Gap of a frustration-free condensate with 4 modes

N bosons with annihilators a, b, c, d have the Hamiltonian H/N, where H = B₁†B₁ + B₂†B₂ + B₃†B₃ + B₄†B₄ and
B₁ = a² − ab
B₂ = ab − b²
B₃ = ad − bd
B₄ = 2ad − c²
Bound the least nonzero level Δ as N → ∞.

All bounds are rounded outwards (lower ones down, upper ones up). The percentage width comes from the printed bounds.

H is a sum of positive terms hᵢⱼ, one for each pair of particles. On monomials in the creation operators it acts by differentiation, and is an integer matrix. It conserves n(c) + 2n(d). Two particles: H = [[2,−1,0], [−2,2,−2], [0,−1,2]] on a²,ab,b²; H = [[5,−1,−4], [−1,1,0], [−2,0,2]] on ad,bd,c²; and H = 0 on any other pair. So a pair term has norm at most 6.829.

Upper bounds. A condensate φ on which every B vanishes has zero energy. Move one boson to an eigenvector of the weighted sum of ∇B∇Bᵀ/|φ|². That state is an eigenstate of H/N up to an error of order 1/√N, so each nonzero eigenvalue x is at least Δ. A search for condensates with low x gave these examples. By amplitudes a:b:c:d,
0:0:0:1 has [[5,−1,0,0], [−1,1,0,0], [0,0,0,0], [0,0,0,0]], x²(x² − 6x + 4) = 0, so Δ ≤ 3 − √5 ≤ 0.763933.
1:1:0:0 has [[1,−1,0,0], [−1,1,0,0], [0,0,0,0], [0,0,0,2]], x²(x − 2)² = 0, so Δ ≤ 2.
1:1:8:32 has [[2561,−513,−512,64], [−513,513,0,0], [−512,0,128,−16], [64,0,−16,2]]/545, x²(297025x² − 1746180x + 1184004) = 0, so Δ ≤ 0.7822.
1:1:2:2 has [[11,−3,−8,4], [−3,3,0,0], [−8,0,8,−4], [4,0,−4,2]]/5, x²(25x² − 120x + 84) = 0, so Δ ≤ (12 − 2√15)/5 ≤ 0.8509.
1:1:4:8 has [[161,−33,−64,16], [−33,33,0,0], [−64,0,32,−8], [16,0,−8,2]]/41, x²(1681x² − 9348x + 6468) = 0, so Δ ≤ 0.8099.

Lower bounds. H² sums products of pair terms that coincide (≥ 0), share one particle (T) or are disjoint (R ≥ 0). If T + tR ≥ κH for n particles and some fixed t, averaging over the n-subsets of N particles gives T + tR(n − 3)/(N − 3) ≥ κH(N − 2)/(n − 2). For large N the left side is at most H², so Δ ≥ κ/(n − 2). For n = 3, κ is the least generalized eigenvalue away from the zero mode. On the classes of connected states on which H acts:
a³,a²b,ab²,b³: H = [[6,−2,0,0], [−6,6,−4,0], [0,−4,6,−6], [0,0,−2,6]], T = [[30,−16,6,0], [−48,42,−32,18], [18,−32,42,−48], [0,6,−16,30]], (κ − 2)(κ − 5)(κ − 8) = 0, κ = 2
a²c,abc,b²c: H = [[2,−1,0], [−2,2,−2], [0,−1,2]], T = [[0,0,0], [0,0,0], [0,0,0]], κ² = 0, κ = 0
a²d,abd,ac²,b²d,bc²: H = [[12,−2,−4,0,0], [−4,8,0,−4,−4], [−4,0,2,0,0], [0,−2,0,4,0], [0,−2,0,0,2]], T = [[94,−30,−28,6,8], [−60,44,12,−28,−12], [−28,6,8,0,0], [6,−14,0,14,4], [8,−6,0,4,0]], (κ − 4)(κ³ − 7κ² − 18κ + 14) = 0, κ = −2.489
acd,bcd,c³: H = [[5,−1,−12], [−1,1,0], [−2,0,6]], T = [[16,0,−48], [0,0,0], [−8,0,24]], κ(κ − 4) = 0, κ = 0
ad²,bd²,c²d: H = [[10,−2,−4], [−2,2,0], [−4,0,2]], T = [[52,−12,−20], [−12,4,4], [−20,4,8]], κ² − 6κ + 4 = 0, κ = 3 − √5
That proves nothing.
For n = 4, t = 1, κ is the least generalized eigenvalue away from the zero mode. On the worst classes of connected states on which H acts:
a³c,a²bc,ab²c,b³c: H = [[6,−2,0,0], [−6,6,−4,0], [0,−4,6,−6], [0,0,−2,6]], T + R = [[30,−16,6,0], [−48,42,−32,18], [18,−32,42,−48], [0,6,−16,30]], (κ − 2)(κ − 5)(κ − 8) = 0, κ = 2
a³d,a²bd,a²c²,ab²d,abc²,b³d,b²c²: H = [[21,−3,−4,0,0,0,0], [−9,17,0,−6,−4,0,0], [−6,0,4,0,−1,0,0], [0,−6,0,13,0,−9,−4], [0,−4,−2,0,4,0,−2], [0,0,0,−3,0,9,0], [0,0,0,−2,−1,0,4]], T + R = [[372,−100,−72,16,16,0,0], [−300,276,40,−152,−56,48,32], [−108,20,24,0,−4,0,0], [48,−152,0,180,24,−156,−40], [48,−56,−8,24,16,0,−8], [0,16,0,−52,0,84,8], [0,16,0,−20,−4,12,8]], 321κ⁶ − 15128κ⁵ + 239472κ⁴ − 1491456κ³ + 3396864κ² − 2945024κ + 753664 = 0, κ = 0.4362
a²cd,abcd,ac³,b²cd,bc³: H = [[12,−2,−12,0,0], [−4,8,0,−4,−12], [−4,0,6,0,0], [0,−2,0,4,0], [0,−2,0,0,6]], T + R = [[126,−30,−132,6,24], [−60,60,36,−28,−84], [−44,6,48,0,0], [6,−14,0,14,12], [8,−14,0,4,24]], κ⁴ − 19κ³ + 98κ² − 106κ − 80 = 0, κ = −0.5003
a²d²,abd²,ac²d,b²d²,bc²d,c⁴: H = [[22,−3,−4,0,0,0], [−6,14,0,−6,−4,0], [−8,0,7,0,−1,−24], [0,−3,0,6,0,0], [0,−4,−1,0,3,0], [0,0,−2,0,0,12]], T + R = [[392,−92,−88,16,16,96], [−184,168,24,−88,−40,0], [−176,24,84,0,−4,−288], [16,−44,0,40,8,0], [32,−40,−4,16,12,0], [16,0,−24,0,0,120]], 15κ⁵ − 628κ⁴ + 8830κ³ − 49288κ² + 92704κ − 34688 = 0, κ = 0.4919
acd²,bcd²,c³d: H = [[10,−2,−12], [−2,2,0], [−4,0,6]], T + R = [[84,−12,−108], [−12,4,12], [−36,4,48]], κ² − 10κ + 12 = 0, κ = 5 − √13
ad³,bd³,c²d²: H = [[15,−3,−4], [−3,3,0], [−6,0,2]], T + R = [[156,−36,−40], [−36,12,8], [−60,12,16]], κ² − 12κ + 16 = 0, κ = 6 − 2√5
That proves nothing.

Lower bounds on Δ as n grows. Knabe's version uses only the n-particle gap ε and the pair term's norm, and the other columns are κ/(n − 2):
n | largest matrix | gap ε of H ≥ | Knabe (ε − 6.829)/(n − 2) | t = 0 | t = 1 | t = 100 | seconds
3 | 5 | 0.8768 | none | fails (≈ −2.5) | fails (≈ −2.5) | fails (≈ −2.5) | 0.02
4 | 7 | 2 | none | fails (≈ −0.32) | fails (≈ −0.25) | fails (≈ −0.25) | 0.03
5 | 9 | 2.97 | none | 0.131 | 0.347 | 0.763931 | 0.08
7 | 15 | 4.754 | none | 0.414 | 0.639 | 0.763931 | 0.1
10 | 26 | 7.31 | 0.0601 | 0.562 | 0.736 | 0.763931 | 0.2
15 | 51 | 11.23 | 0.338 | 0.643 | 0.763931 | 0.763931 | 0.3
25 | 126 | 18.87 | 0.523 | 0.696 | 0.763931 | 0.763931 | 1

So 0.763931 ≤ Δ ≤ 0.763933, a width of under 0.001% of the upper bound. A worst state (uncertified) at n = 25, t = 100 has mean composition <1:4:<1:96%, against 0:0:0:100% for the best condensate above.